Delsarte–Yudin and Cohn–Woo three-point bounds for 28 particles on the sphere S⁴ with the long-range repulsion −r

N = 28 classical particles lie on the unit sphere in ℝ⁵, and r is the chord between two. The energy E sums −r over all 378 pairs, and E₀ is its minimum.

Bounds are rounded outwards (lower ones down, upper ones up). The percentages that pairs and triples leave or close come from the printed bounds.

With t = x·y = 1 − r²/2, a pair has f(t) = −(2 − 2t)^(1/2). The zonal polynomials of S⁴ are P₁ = t, P₂ = (5t² − 1)/4, P₃ = (7t³ − 3t)/4, P₄ = (21t⁴ − 14t² + 1)/8, P₅ = (33t⁵ − 30t³ + 5t)/8, … By the addition theorem, each structure factor S_k = 1 + (1/14) Σ_pairs P_k(t) is a sum of squares. For h = Σ c_k P_k,
E = 392 c₀ − 14 h(1) + Σ_pairs (f − h) + 14 Σ_(k≥1) c_k S_k,
so E₀ ≥ 392 c₀ − 14 h(1) if h ≤ f and c₁, c₂, … ≥ 0.

Where should h touch f? The uniform moments are ⟨t^j⟩ = 0, 1/5, 0, 3/35, 0, … If S₁ to S_m vanished, a particle's 27 partners would have Σ t^j = 28⟨t^j⟩ − 1 = −1, 23/5, −1, 7/5, −1, … up to j = m. Rule m, the Gauss or Radau quadrature for these sums, puts w partners at each root t of a polynomial. As f's derivatives are nonnegative, its Hermite interpolant there is an h ≤ f. Each has c_k ≥ 0, and proves E₀ ≥ 14 Σ w f. The last column is the rule's own 1 + Σ w P_(m+1)(t), which no real configuration can make negative. All entries are calculated from the unrounded t and w.
m | polynomial | t (w) | f(t) | lower bound | S_(m+1)
1 | 27t + 1 | −1/27 (27) | −1.440 | −544.4 | −5.7
2 | (t + 1)(65t − 9) | −1 (4.16), 0.138 (22.84) | −2.000, −1.313 | −536.24 | −5.4
3 | 55t² + 10t − 9 | −0.506 (11.75), 0.324 (15.25) | −1.735, −1.163 | −533.717 | −1.2
4 | (t + 1)(63t² + 2t − 9) | −1 (0.86), −0.394 (12.7), 0.362 (13.43) | −2.000, −1.670, −1.129 | −533.4994 | 0.42
At m = 5, 28t³ + 35t² − 2t − 5 has a root outside (−1, 1). Rule 4 has S₆ = 4.1, S₇ = −0.13, S₈ = 0.49, S₉ = 0.27, S₁₀ = 2.2. Imposing S_k ≥ 0 up to k = 18 gives −533.4982.

For an explicit h of degree 4, round the nodes to −1, −0.4, −0.4, 0.4, 0.4 (doubled where h is tangent). Calculated unrounded and shown to 6 decimals, f's divided differences are
order 0: −2, −1.67332, −1.67332, −1.095445, −1.095445
order 1: 0.544467, 0.597614, 0.722344, 0.912871
order 2: 0.08858, 0.155912, 0.238159
order 3: 0.048094, 0.102809
order 4: 0.039082
h = −2 + 0.544467(t + 1) + 0.08858(t + 1)(t + 0.4) + 0.048094(t + 1)(t + 0.4)² + 0.039082(t + 1)(t + 0.4)²(t − 0.4)
= −1.414908 + 0.705894t + 0.184529t² + 0.102809t³ + 0.039082t⁴
= −1.374652 + 0.749955 P₁ + 0.168467 P₂ + 0.058748 P₃ + 0.014888 P₄.
Here f − h = (t + 1)(t + 0.4)²(t − 0.4)² f⁽⁵⁾(ξ)/120 ≥ 0, h(1) = −0.38259 and E₀ ≥ −533.508.

Could real particles follow rule 4? Call its shells A, B, C. The polynomials ℓ_a = Σ ℓ_ak P_k that are 1 on shell a and 0 on the others are 0.0692 + 0.0385 P₁ + 0.9692 P₂, 0.3544 − 1.391 P₁ − 1.7453 P₂, 0.5764 + 1.3525 P₁ + 0.7761 P₂. Sums of their products would be uniform averages, so a pair in shell c, at t, would carry 28 Σ ℓ_ak ℓ_bk P_k(t)/n_k − ℓ_a(1)δ_bc − ℓ_b(1)δ_ac triangles with the other sides a and b, where n_k = 1, 5, 14 counts harmonics. The table uses the unrounded t and ℓ, and takes each triangle on one of its sides.
ab on c | Gram determinant | count
AA on A | −4 | −0.149
AB on A | −1.944 | 0.385
AC on A | −0.407 | −0.375
BB on A | −0.621 | −1.227
BC on A | −0.001 | 13.545
CC on A | −0.525 | 0.264
BB on B | 0.411 | 4.469
BC on B | 0.671 | 7.318
CC on B | 0.478 | 5.198
CC on C | 0.701 | 7.502
The count is negative for AA on A, AC on A and BB on A. The count is positive, although a negative determinant forbids the triangle, for AB on A, BC on A and CC on A.

For three distinct particles x, y, z let u = x·y, v = x·z, p = y·z − uv and q = (1 − u²)(1 − v²). The zonal polynomials of the azimuths about x become Q₀ = 1, Q₁ = p, Q₂ = (4p² − q)/3, Q₃ = 2p³ − pq, Q₄ = (16p⁴ − 12p²q + q²)/5, Q₅ = (16p⁵ − 16p³q + 3pq²)/3, … Averaged over triples, M_k[i, j] = 26⟨u^i v^j Q_k⟩ + ⟨u^(i+j) (1 − u²)^k⟩ is positive semidefinite, by the same addition theorem, and the Gram determinant requires q ≥ p². A semidefinite program adds this up to total degree D, and interval arithmetic verifies its bound.
D | moments | nearest shells t (w) with w > 0.06, uncertified | lower bound | seconds
8 | 40 | −1 (0.3), −0.94 (0.8), −0.38 (12.6), 0.18 (0.1), 0.37 (13.2) | −533.4922 | 0.2
10 | 66 | …, −0.8 (0.4), −0.41 (9.2), −0.29 (3.5), 0.36 (11.4), 0.42 (1.8) | −533.4825 | 0.6
12 | 101 | …, −0.72 (0.6), −0.39 (11.3), −0.25 (1), 0.18 (0.5), 0.37 (12.7) | −533.4787 | 1.5
14 | 146 | …, −0.65 (0.9), −0.38 (11.6), −0.2 (0.5), 0.25 (1.1), 0.37 (12.2) | −533.4765 | 4.2
16 | 203 | …, −0.41 (8.9), −0.27 (2.8), 0.07 (1.2), 0.36 (6.7), 0.4 (5.7) | −533.4651 | 14

The best of 1000 numerical descents has, numerically, 6 kinds of site (12 + 4 + 4 + 4 + 2 + 2), with t from −1 to 0.484. Its verified energy gives −533.4651 ≤ E₀ ≤ −533.4249. Random positions average −518.40, so the correlation energy (the amount that the upper bound saves) is 15.02. Pairs alone leave 0.49% of the correlation energy. Triples close 8.2% of that at D = 8, 21.4% at D = 10, 26.6% at D = 12, 29.6% at D = 14 and 45.2% at D = 16, leaving 0.27%.

At D = 14 the gain over pairs (uncertified) falls to 29% without M₁, 44% without M₂, 19% without M₃ and 95% without M₄. It stays above 95% without any one of q ≥ p², M₀ and M₅. These tests don't cover the other constraints. At D = 16, S₁ to S₈ are 0, 0.00012, 0, 0.054, 0.63, 3.4, 0.27, 0.64 in the relaxed optimum (where 0 means under 10⁻⁴) and 6.2×10⁻⁹, 0.00083, 0.00013, 0.10, 0.80, 3.1, 0.29, 0.67 in the trial. On the trial, the certificate's slack comes from penalized triangles (48%), M₂ (16%), M₃ (13%), M₇ (7%), M₀ (6%) and smaller terms (10%). No pair's slack can exceed the gap, so interval bounds on it show that a ground state has every r ≥ 0.19.